Bound states of a waveguide link with two leads

· · A B · · · · ·
· · · C · D · · ·
· E F G H I J K ·
← L · M · N · O P
· · · Q · · · · ↓

A to Q are unit squares. Each arrow continues its row or column to infinity. With hard walls, bound the eigenvalues λₙ of −∇² below the continuum.

Bounds are rounded outwards (lower ones down, upper ones up). Gaps and binding energies come from the printed numbers.

The leads are 1 wide, so the continuum's edge is π² = 9.869604. Cutting off the leads and separating these pieces, with Neumann conditions on all sides that aren't entirely wall, can only lower any level that lies below the edge:

piece | size | hard on | levels/π²
AB | 2×1 | left, right, top | (1/2)² + (1/2)² = 1/2; too high: 1 + (1/2)² = 5/4
C | 1×1 | left, right | too high: 1 + 0 = 1
D | 1×1 | left, right, top | too high: 1 + (1/2)² = 5/4
EL | 1×2 | bottom, top | 0 + (1/2)² = 1/4; too high: 0 + 1 = 1
F, H, J | 1×1 | bottom, top | too high: 0 + 1 = 1
G, I | 1×1 | no side | 0 + 0 = 0; too high: 0 + 1 = 1
K | 1×1 | right, top | (1/2)² + (1/2)² = 1/2; too high: (1/2)² + (3/2)² = 5/2
MQ | 1×2 | left, right, bottom | too high: 1 + (1/4)² = 17/16
N | 1×1 | left, right, bottom | too high: 1 + (1/2)² = 5/4
OP | 2×1 | left, right | (1/2)² + 0 = 1/4; too high: 1 + 0 = 1

With six values below 1, at most six levels lie there. Hard walls around EFGHIJK give 50/49, too high to show binding.

Cut each lead off. A hard wall at the cut raises the levels. A Robin wall with the coefficient κ = √(t − ε), where t is that lead's threshold, can only lower any level that lies below the energy ε. With ε at the edge, finite elements (Lehmann–Goerisch from below, Ritz from above) bracket the count:

lead kept, in widths | Robin levels ≥ | hard levels ≤ | count | time
0 | 6.355, 6.721, 7.547, 7.736, 9.543, 9.858, 11.39 | 6.359, 6.728, 8.654, 9.487, 9.612, 11.58 | 5 to 6 | 0.5 s
1/2 | 6.357, 6.725, 8.062, 8.368, 9.544, 9.904 | 6.359, 6.727, 8.319, 8.841, 9.550, 10.67 | 5 | 0.5 s
3/2 | 6.356, 6.725, 8.175, 8.546, 9.544, 9.892 | 6.358, 6.727, 8.196, 8.595, 9.548, 10.18 | 5 | 0.5 s

Putting ε at each level gives the lower bounds below, and trial tails that decay at the rate κ give the upper ones. Binding is the edge minus the upper bound.

n | κ | lower | upper | binding/edge | gap/binding
1 | 1.873 | 6.35746 | 6.35765 | 35.6% | 0.0054%
2 | 1.772 | 6.72581 | 6.72606 | 31.9% | 0.0080%
3 | 1.297 | 8.18559 | 8.18590 | 17.1% | 0.018%
4 | 1.139 | 8.56951 | 8.56994 | 13.2% | 0.033%
5 | 0.5684 | 9.54613 | 9.54639 | 3.27% | 0.080%

So exactly five levels lie below the edge. The maps give the trial probabilities in percent (uncertified), with the sign of ψ, or ± where both signs matter.

n = 1, with under 1% in the leads:
 · <1 <1  ·  ·  ·  ·  ·
 ·  ·  5  ·  3  ·  ·  ·
<1  5 38 11 27  3 <1  ·
<1  ·  5  ·  3  · <1 <1
 ·  · <1  ·  ·  ·  ·  ·

n = 2, with under 1% in the leads:
  ·  <1  <1   ·   ·   ·   ·   ·
  ·   ·  −4   ·  +4   ·   ·   ·
 <1  −4 −28  ±4 +41  +6  +1   ·
 <1   ·  −4   ·  +4   ·  <1  <1
  ·   ·  <1   ·   ·   ·   ·   ·

n = 3, with 7% in the leads:
  ·  <1  <1   ·   ·   ·   ·   ·
  ·   ·  <1   ·  <1   ·   ·   ·
 <1  <1  <1  <1  −1  +4 +24   ·
 <1   ·  <1   ·  <1   · +38 +26
  ·   ·  <1   ·   ·   ·   ·   ·

n = 4, with 14% in the leads:
  ·  <1  <1   ·   ·   ·   ·   ·
  ·   ·  <1   ·  <1   ·   ·   ·
+37  +8  −1  <1  <1  <1  <1   ·
+40   ·  <1   ·  <1   ·  <1  <1
  ·   ·  <1   ·   ·   ·   ·   ·

n = 5, with under 1% in the leads:
  · +17 +57   ·   ·   ·   ·   ·
  ·   · +22   ·  <1   ·   ·   ·
 <1  <1  ±2  <1  <1  <1  <1   ·
 <1   ·  −2   ·  <1   ·  <1  <1
  ·   ·  <1   ·   ·   ·   ·   ·